An off-centre donor in a parabolic well

The confinement has ω_z = 1. In effective atomic units and without spin, H = ½p² + ½(z − 2)² − 1/r. Enclose E, the lowest level with L_z = m = 1, in the 3D continuum.

Bounds, including intermediate ones, are rounded outwards (lower ones down, upper ones up). Gaps and percentages come from the printed numbers.

Expanded, H = H₀ − 1/r with H₀ = ½p² + ½z² − 2z + 2. Its spectrum in the sector starts at E₀ = 0.5·1 = 0.5.

Dropping the harmonic terms leaves the Coulomb level n = 2, so E ≥ −1/8. Giving 0.285p² to the attraction puts its level n = 2 at −0.125/0.57. Then H₀ − 0.285p² starts at 0.5·√0.43 ≥ 0.3278. Together, E ≥ 0.1085. From above, the trial function r e^(−λr) with nℓ = 2p has ⟨H⟩ = 0.5λ² − 0.5λ + 2 + 0.75/λ², and λ = 1.3 gives E ≤ 2.6388.

To prove E ≥ ε, show that H − ε has no negative eigenvalue. For a share t of the kinetic energy, write H − ε = [t(p² + λ²)/2 − 1/r] + W. The bracket is diagonal in the Sturmians, which are Coulomb functions with the common exponent λ and ⟨1/r⟩ = 1. Its entries are tλn − 1, with n = radial nodes + ℓ + 1, so only the first few are negative. If W ≥ 0, then W ≥ WP(PWP)⁻¹PW for any projector P (Aronszajn), and with P on a few Sturmians that leaves a finite matrix. For one function φ, with w = ⟨s, Wφ⟩ on each Sturmian s, the determinant changes sign, so that one negative eigenvalue is lifted, if ⟨φ, Wφ⟩ + Σw²/(tλn − 1) < 0. Sturmians left out of a table have w = 0.

Take t = 0.43, λ = 1 and ε = 0.16. Then H₀ − 0.215p² starts at 0.5·√0.57 ≥ 0.37749. That is at least ε + tλ²/2 = 0.375, so W ≥ 0. For the single Sturmian φ with nℓ = 2p,
  Wφ = [1.14/r + 1.34 + ½z² − 2z]φ.
The table has each operator's element between s and φ at λ = 1. By scaling, w is their sum with the weights 1.34, 0.5 and −2, plus 1.14 for s = φ.
s (nℓ) | overlap | z² | z | w | tλn − 1 | w²/(tλn − 1)
2p | 2 | 3 | 0 | 5.320 | −0.14 | −202.2
3p | −1 | −9/2 | 0 | −3.590 | 0.29 | 44.44
3d | 0 | 0 | 3 | −6.000 | 0.29 | 124.1
4p | 0 | 9√10/10 | 0 | 1.423 | 0.72 | 2.812
4d | 0 | 0 | −√6/2 | 2.449 | 0.72 | 8.330
4f | 0 | 8√15/5 | 0 | 3.098 | 0.72 | 13.33
5p | 0 | −3√5/10 | 0 | −0.3354 | 1.15 | 0.09782
5f | 0 | −2√30/5 | 0 | −1.095 | 1.15 | 1.043
The last column and ⟨φ, Wφ⟩ = 5.320 add up to −2.7 < 0. That lifts the bracket's only negative entry, so E ≥ 0.16.

Now P takes all Sturmians with n ≤ N. The upper bound is Rayleigh–Ritz's in the same shells, with its own λ, and both are checked in interval arithmetic.
N | functions | λ | t | lower | upper | gap/binding | seconds, given λ
2 | 1 | 0.95 | 0.46 | 0.15 | 2.7 | 18 | 0.01
3 | 3 | 1.3 | 0.25 | 0.21 | 0.94 | 5.3 | 0.01
4 | 6 | 1.6 | 0.16 | 0.25 | 0.62 | 2.7 | 0.02
6 | 15 | 1.2 | 0.22 | 0.283 | 0.47 | 1.4 | 0.02
8 | 28 | 1.2 | 0.2 | 0.303 | 0.419 | 0.84 | 0.02
11 | 55 | 1.5 | 0.13 | 0.320 | 0.383 | 0.46 | 0.02
15 | 105 | 2.5 | 0.046 | 0.340 | 0.3679 | 0.20 | 0.03
21 | 210 | 2.5 | 0.042 | 0.3561 | 0.3629 | 0.049 | 0.09
29 | 406 | 2.5 | 0.041 | 0.36095 | 0.36189 | 0.0068 | 0.3
37 | 666 | 2.5 | 0.04 | 0.36166 | 0.36181 | 0.0011 | 1
λ and t are only roughly tuned in each row, so a row can do worse than an earlier bound. The binding energy obeys 0.13819 ≤ E₀ − E ≤ 0.13834, and relative gaps use its lower end. The earlier lower bounds fall short of the best upper one by 352% (free atom), 183% (shared kinetic energy) and 146% (one-function projection).

Keeping only the lowest angular momenta, at N = 21 and the same λ, with t searched afresh:
max ℓ | its weight in ψ at N = 37 (uncertified) | lower | upper
1 | 0.3918 | 0.02 | 2.6
2 | 0.3074 | 0.12 | 0.86
3 | 0.0444 | 0.21 | 0.56
4 | 0.1243 | 0.24 | 0.53
5 | 0.0318 | 0.26 | 0.447

The best Ritz function's moments (uncertified), with the first trial's in brackets, are ⟨1/r⟩ ≈ 0.222 (0.650), ⟨x² + y²⟩ ≈ 26.6 (3.55), ⟨z²⟩ ≈ 4.39 (0.888) and ⟨z⟩ ≈ 1.97 (0).

Other levels, bounded the same way:
sector | level | lower | upper | level − E ≥ | ≤
m = 0 | 1 | 0.20277 | 0.20279 | −0.15904 | −0.15887

Varying the offset, which leaves E₀ the same:
offset | binding at least | at most
0.2 | 0.19372 | 0.19380
1.2 | 0.16476 | 0.16505
2 | 0.13819 | 0.13834
2.6 | 0.1225 | 0.1247